Energy bounds for the spin-1 Heisenberg chain with nickel-mean bonds

An infinite chain has spins Sₙ of length 1 (ħ = 1). A bond of type A adds 0.25 Sₙ·Sₙ₊₁ to H, and one of type B adds Sₙ·Sₙ₊₁. Each site adds (Sᶻₙ)². The letters are those of the infinite word that A → ABBB, B → A generates. Bound the ground-state energy per site, e.

Bounds are rounded outwards (lower ones down, upper ones up). Gaps come from the printed bounds.

The word begins ABBBAAAABBBABBBABBBABBBA. The letter counts transform by [[1, 1], [3, 0]], with leading eigenvalue (1 + √13)/2, so A and B have frequencies (−1 + √13)/6 and (7 − √13)/6. Counting longer words in the substituted ones gives theirs likewise. Share each term equally among the windows of three spins that hold it. H is the sum of the windows' operators, so e is at least the mean of their lowest levels.

bonds | frequency | operator | lowest level
AA | (−5 + 2√13)/9 | 0.125 S₁·S₂ + 0.125 S₂·S₃ + (1/3) (Sᶻ₁)² + (1/3) (Sᶻ₂)² + (1/3) (Sᶻ₃)² | −0.10339
AB | (7 − √13)/18 | 0.125 S₁·S₂ + 0.5 S₂·S₃ + (1/3) (Sᶻ₁)² + (1/3) (Sᶻ₂)² + (1/3) (Sᶻ₃)² | −0.66025
BA | (7 − √13)/18 | 0.5 S₁·S₂ + 0.125 S₂·S₃ + (1/3) (Sᶻ₁)² + (1/3) (Sᶻ₂)² + (1/3) (Sᶻ₃)² | −0.66025
BB | (7 − √13)/9 | 0.5 S₁·S₂ + 0.5 S₂·S₃ + (1/3) (Sᶻ₁)² + (1/3) (Sᶻ₂)² + (1/3) (Sᶻ₃)² | −1.06307

So e ≥ −0.6754.

From above, cut the chain into blocks in symmetrized ground states, so that cut bonds average to zero. For example, open blocks have ground energies −0.069 for A, −1.000 for B, −0.205 for AAA, −1.121 for AAB, −1.839 for ABB, −2.043 for BAB and −2.641 for BBB. Optimized cuts give e ≤ −0.382 for blocks of up to 2 spins, −0.509 for 4, −0.512 for 6, −0.517 for 8 and −0.517 for 10. With up to six, the main blocks are BBBAA (31% of the spins), BBB (28%) and ABBB (18%). After 8 substitutions A and B become blocks of 1159 and 508 spins that tile the chain with the frequencies of A and B. On them, matrix-product states of bond dimension 16 have energies of at most −604.39 and −268.66, so the mean energy over the mean length gives e ≤ −0.524.

In the optimized lower bounds below, each window may pass to the next any operator on their common spins, which can beat the shares printed above. A gap is the distance to −0.524, as a fraction of that bound's depth below the infinite-temperature energy of 2/3.

spins | words | equal shares | gap | optimized | gap | time
3 | 4 | −0.6754 | 13% | −0.610 | 7.2% | 0.2 s
4 | 7 | −0.630 | 8.9% | −0.560 | 3.0% | 1 s
5 | 9 | −0.605 | 6.8% | −0.536 | 1.0% | 16 s

Hence −0.536 ≤ e ≤ −0.524. The lower bound comes from the optimized windows of five spins in this table, by a separate certificate that is not printed.